Is there a complete gap above band 2 of a square lattice with plane group p4gm?

An atom in the infinite continuum has H = −∇² + V with

V = −4 (cos 2x + cos 2y) + 2.5 (sin 2x sin y − sin x sin 2y).

Lengths are in units of a/2π and energies of (2πħ/a)²/2m, for a square of side a. Reciprocal vectors G = (h, j) have integer entries, and |G|² = h² + j². Bound Δ = min E₃(k) − max E₂(k), over the whole Brillouin zone of the primitive cell.

Bounds are rounded outwards (lower ones down, upper ones up), and squared distances are rounded up. Percentages and bounds on Δ come from the printed numbers, unless marked “before rounding” or “by slope”.

Term by term V ≥ −(4×2 + 2.5×2) = −13, and subdividing the cell proves V ≥ v = −8.01. Treated as separate oscillators (uncertified), the wells give Δ ≈ 0.33.

well at (in units of π) | per primitive cell | V | curvatures κ | quanta √(2κ) | lowest level
(0, 1) | 2 | −8.00 | 6.00, 26.0 | 3.46, 7.21 | −2.67
(0, 0) | 2 | −8.00 | 16.0, 16.0 | 5.66, 5.66 | −2.34

Symmetry and time reversal leave 1/8 of the zone, a triangle with corners Γ = (0, 0), X = (1/2, 0) and M = (1/2, 1/2), where |k|² ≤ 1/2. Plane waves up to a cutoff give upper bounds. On the rest H(k) ≥ d(G) = (|G| − |k|max)² − 8.01. If every d exceeds −2.8, subtracting Σ V|G⟩⟨G|V/(d + 2.8) over them (Schur) gives a lower matrix, whose levels below −2.8 are lower bounds at every k. Where a coarse search puts the edges, the two matrices give:

G² up to | waves | least d | E₂ at Γ | E₃ at M
2 | 9 | (√4 − 0.707)² − 8.01 ≈ −6.3 | ≤ −1.216, no lower bound | ≤ −0.749, no lower bound
5 | 21 | (√8 − 0.707)² − 8.01 ≈ −3.5 | ≤ −2.524, no lower bound | ≤ −2.295, no lower bound
13 | 45 | (√16 − 0.707)² − 8.01 ≈ 2.8 | [−3.217, −3.019] | [−3.052, −2.830]
29 | 97 | (√32 − 0.707)² − 8.01 ≈ 16.5 | [−3.0910, −3.0879] | [−2.9185, −2.9167]
53 | 177 | (√58 − 0.707)² − 8.01 ≈ 39.7 | [−3.089654, −3.089644] | [−2.917618, −2.917613]

With 177 waves, the symmetry points and corners show that Δ ≤ −2.917 + 3.09 = 0.173:

k | levels for V = 0 | lower bands, roughly | E₂ | E₃
Γ | 0, 1 (×4) | −3.16 | [−3.090, −3.089] | [−2.911, −2.910]
X | 1/4 (×2), 5/4 (×4) | −3.12 | [−3.116, −3.115] | [−2.891, −2.890]
M | 1/2 (×4) | −3.10 | [−3.096, −3.095] | [−2.918, −2.917]

In between, use that H(k) − |k|² is affine in k. Cut the domain into six cells and freeze the two lowest states of each centre. Their top Ritz value is at least E₂ and convex in k, so the corners prove E₂ ≤ −3.053:

corners | top Ritz value there
Γ, (1/4, 0), (1/4, 1/4) | −3.053, −3.078, −3.057
(1/4, 0), X, (1/4, 1/4) | −3.078, −3.075, −3.054
(1/4, 1/4), (3/8, 1/8), (1/2, 1/4) | −3.070, −3.092, −3.086
(1/4, 1/4), (1/2, 1/4), (3/8, 3/8) | −3.073, −3.083, −3.086
(3/8, 1/8), X, (1/2, 1/4) | −3.091, −3.099, −3.089
(3/8, 3/8), (1/2, 1/4), M | −3.085, −3.084, −3.072

For E₃, cut the domain afresh, and in each cell add to the lower matrix a large multiple of the projector on the centre's two lowest states. That has rank two, so the least eigenvalue μ is still at most E₃. For any point c, μ − |k − c|² is concave in k, so its least value at the corners bounds the whole cell. With rounded entries this gives E₃ ≥ −2.943:

corners | μ there | c | squared distance to c | least difference
Γ, (1/4, 0), (1/8, 1/8) | −2.911, −2.912, −2.912 | (0.13, 0) | 0.017, 0.015, 0.016 | −2.928
(1/8, 1/8), (1/4, 0), (1/4, 1/4) | −2.912, −2.911, −2.915 | (0.25, 0.13) | 0.016, 0.017, 0.015 | −2.930
(1/4, 0), X, (1/4, 1/4) | −2.911, −2.897, −2.920 | (0.35, 0.14) | 0.030, 0.043, 0.023 | −2.943
(1/4, 1/4), X, (1/2, 1/4) | −2.923, −2.894, −2.906 | (0.35, 0.15) | 0.020, 0.045, 0.033 | −2.943
(1/4, 1/4), (1/2, 1/4), (3/8, 3/8) | −2.916, −2.909, −2.918 | (0.36, 0.27) | 0.013, 0.020, 0.012 | −2.930
(3/8, 3/8), (1/2, 1/4), M | −2.919, −2.909, −2.924 | (0.49, 0.41) | 0.015, 0.026, 0.009 | −2.935

Conversely, E₂ ≥ −3.089654 at Γ and E₃ ≤ −2.917613 at M, so Δ ≤ 0.172041. The slack is the distance to that, as a share of its size. Now bisect the worst cell repeatedly, each half keeping its parent's bound if that is better. Here the corner values and distances aren't rounded. For comparison, the last column uses only that √(E + 8.01) has slope at most 1 in k, with at least as many cells.

cells | max E₂ ≤ | min E₃ ≥ | Δ ≥ | slack | time | Δ ≥, by slope
1 + 1 | −2.941 | −3.056 | −0.115 | 167% | 28 ms | −3.151
6 + 6 | −3.053 | −2.941 | 0.112 | 35% | 0.2 s | −1.479
24 + 24 | −3.0833 | −2.9201 | 0.1632 | 5.1% | 0.9 s | −0.650
100 + 100 | −3.08949 | −2.91762 | 0.17187 | 0.099% | 3.6 s | −0.232
400 + 100 | −3.089644 | −2.917618 | 0.172026 | 0.0087% | 6.5 s | −0.023

So 0.172026 ≤ Δ ≤ 0.172041, and the gap is complete. Before rounding, the cutoff's uncertainty in the two levels behind the upper bound makes up nearly all of this interval. Discarding the cells whose bounds rule them out puts the maximum within 0.13 of Γ and the minimum within 0.023 of M, up to symmetry, so the gap is indirect. The oscillator estimate is about 1.9 times the gap.

The same proof at other depths gives:

V scaled by | max E₂ | min E₃ | Δ
0.25 | [0.305, 0.306] | [0.171, 0.172] | [−0.135, −0.133]
0.5 | [−0.664, −0.663] | [−0.630, −0.629] | [0.033, 0.035]
0.75 | [−1.815, −1.814] | [−1.697, −1.696] | [0.117, 0.119]
1 | [−3.089654, −3.089644] | [−2.917618, −2.917613] | [0.172026, 0.172041]

The gap opens between 0.25 and 0.5 times this depth.